Band gap of a local-pseudopotential model of virtual-crystal AlSb0.8As0.2 in the zincblende structure

The lattice is face-centred cubic (F4̄3m), with a = 6.04 Å. In conventional axes, a primitive cell has Al at (0, 0, 0), and Sb0.8As0.2 at (1/4, 1/4, 1/4). Reciprocal vectors G = (h, j, l) have integer entries that are all even or all odd, and a position τ has phase G·τ = 2π(hτ₁ + jτ₂ + lτ₃).

In eV, an electron has H = 4.12 |k + G|² + V, where |G|² = h² + j² + l², with no spin–orbit coupling and no cutoff on G. V(G) is the mean of w exp(−iG·τ) over the two atoms' positions τ. The model's form factors w vanish except at these G and their images under symmetry:

G | G² | w of Al | w of Sb0.8As0.2
(1, 1, 1) | 3 | −2.04 | −3.73
(2, 0, 0) | 4 | −1.44 | −2.64
(2, 2, 0) | 8 | 0.6 | −0.03
(3, 1, 1) | 11 | 1.03 | 0.65

The lowest four bands Eₙ(k) are filled. Bound the gap Δ = min E₅(k) − max E₄(k) over the whole zone.

Bounds on V, |k| and the bands are rounded outwards (lower ones down, upper ones up), and scaled squared distances up. Unless stated otherwise, percentages and bounds on Δ come from the printed numbers.

Each species' structure factor gives the Fourier coefficients:

G | count | Σ exp(−iG·τ), Al | Σ exp(−iG·τ), Sb0.8As0.2 | V(G)
(1, 1, 1) | 8 | 1 | i | −1.02 − 1.865i
(2, 0, 0) | 6 | 1 | −1 | 0.6
(2, 2, 0) | 12 | 1 | 1 | 0.285
(3, 1, 1) | 24 | 1 | −i | 0.515 − 0.325i

With their counts, the sizes add up to about 38.6, and subdividing the cell proves V ≥ −16.2. Symmetry and time reversal leave 1/48 of the zone, a polyhedron with corners Γ = (0, 0, 0), L = (1/2, 1/2, 1/2), X = (1, 0, 0), U = (1, 1/4, 1/4), K = (3/4, 3/4, 0) and W = (1, 1/2, 0). There |k| ≤ 1.119, so beyond a cutoff H ≥ d(G) = 4.12(|G| − 1.119)² − 16.2. Once every d exceeds 13, the Ritz matrix minus Σ V|G⟩⟨G|V/(d − 13) over omitted waves (Schur) is a lower matrix, whose levels below 13 eV are lower bounds. Where a coarse search puts the edges, the two matrices give:

waves | next G² | least d | E₄ at Γ | E₅ at X
27 | 11 | 4 | ≤ 7.53, no lower bound | ≤ 9.73, no lower bound
59 | 16 | 18 | [6.90, 7.24] | [8.87, 9.28]
137 | 27 | 52 | [7.148, 7.167] | [9.183, 9.210]
283 | 43 | 106 | [7.159508, 7.159598] | [9.19524, 9.19545]

With 283 waves, the main points of the zone have these levels.

k | levels for V = 0 | lower bands, roughly | E₄ | E₅
Γ | 0, 12.36 (×8) | −3.2, 7.2, 7.2 | [7.15, 7.16] | [9.28, 9.29]
L | 3.09 (×2), 11.33 (×6) | −1.9, 2.2, 6.4 | [6.39, 6.40] | [9.26, 9.27]
X | 4.12 (×2), 8.24 (×4) | −1.3, 2.0, 5.3 | [5.27, 5.28] | [9.19, 9.20]
W | 5.15 (×4), 13.39 (×4) | −1.3, 2.2, 4.6 | [4.80, 4.81] | [11.81, 11.82]
U | 4.64 (×3), 8.76 (×2) | −1.4, 2.2, 4.4 | [5.58, 5.59] | [9.72, 9.73]

In between, H(k) − 4.12|k|² is affine in k. So on a tetrahedron, the top Ritz value in the centre's four valence states is convex, and its corner values bound E₄ from above. For E₅, add to the lower matrix a large multiple of the projector on the centre's four lowest states. That has rank four, so the least eigenvalue μ is still at most E₅. For any point c, μ − 4.12|k − c|² is concave in k, so its least value at the corners bounds the whole cell. With rounded entries, twelve tetrahedra give E₅ ≥ 8.31:

corners (worst 6 cells) | μ there | c | 4.12 × squared distance to c | least difference
(1/2, 1/4, 0), L, U, W | 10.51, 8.40, 9.30, 11.37 | (0.6, 0.45, 0.45) | 1.05, 0.07, 0.99, 1.51 | 8.31
(1/2, 1/4, 0), L, K, W | 10.51, 8.40, 9.37, 11.35 | (0.55, 0.55, 0.41) | 1.08, 0.06, 1.03, 1.54 | 8.34
(1/2, 1/8, 1/8), L, U, (1/2, 1/4, 0) | 10.06, 8.52, 9.39, 10.40 | (0.61, 0.45, 0.45) | 0.93, 0.08, 0.96, 1.05 | 8.43
(3/8, 3/8, 0), L, K, (1/2, 1/4, 0) | 10.74, 8.54, 9.65, 10.53 | (0.54, 0.54, 0.43) | 0.99, 0.04, 1.13, 1.12 | 8.50
(1/2, 1/4, 0), X, U, W | 10.54, 8.57, 9.35, 11.63 | X | 1.29, 0, 0.52, 1.03 | 8.57
Γ, (1/2, 0, 0), (1/2, 1/8, 1/8), (1/2, 1/4, 0) | 8.63, 9.66, 10.05, 10.42 | Γ | 0, 1.03, 1.16, 1.29 | 8.63

Conversely, E₄ ≥ 7.159508 at Γ and E₅ ≤ 9.19479 at (15/16, 0, 0), found by the bisection below, so Δ ≤ 2.035282. The slack is the distance to that, as a share of its size. Now bisect the worst cell repeatedly, each half keeping its parent's bound if that is better. Here the corner values and distances aren't rounded.

tetrahedra | max E₄ ≤ | min E₅ ≥ | Δ ≥ | slack | time
3 + 3 | 10.51 | 7.55 | −2.96 | 245% | 0.3 s
12 + 12 | 8.37 | 8.33 | −0.04 | 102% | 1.9 s
50 + 50 | 7.30 | 8.89 | 1.59 | 22% | 8.5 s
200 + 200 | 7.1617 | 9.1903 | 2.0286 | 0.33% | 39 s
600 + 600 | 7.15960 | 9.19452 | 2.03492 | 0.018% | 130 s

So 2.03492 ≤ Δ ≤ 2.035282 eV in this model. Before rounding, the cutoff's uncertainty in the two levels behind the upper bound makes up 90% of this interval. Discarding the cells whose bounds rule them out puts the maximum within 0.058 of Γ and the minimum within 0.065 of (15/16, 0, 0), up to symmetry, so the gap is indirect. The direct gap at Γ is at least 9.28009 − 7.159598 = 2.120492.

Measured from E₄ at Γ, band 5 at three of these points depends on the form factors as follows.

w set to 0 at | Γ | L | X
no shell | [2.12, 2.14] | [2.10, 2.12] | [2.03, 2.05]
G² = 3 | [0.00, 0.01] | [−0.28, −0.27] | [−3.51, −3.50]
G² = 4 | [2.15, 2.16] | [1.55, 1.56] | [1.27, 1.28]
G² = 8 | [1.20, 1.21] | [1.69, 1.70] | [1.97, 1.98]
G² = 11 | [0.00, 0.01] | [0.21, 0.22] | [0.73, 0.74]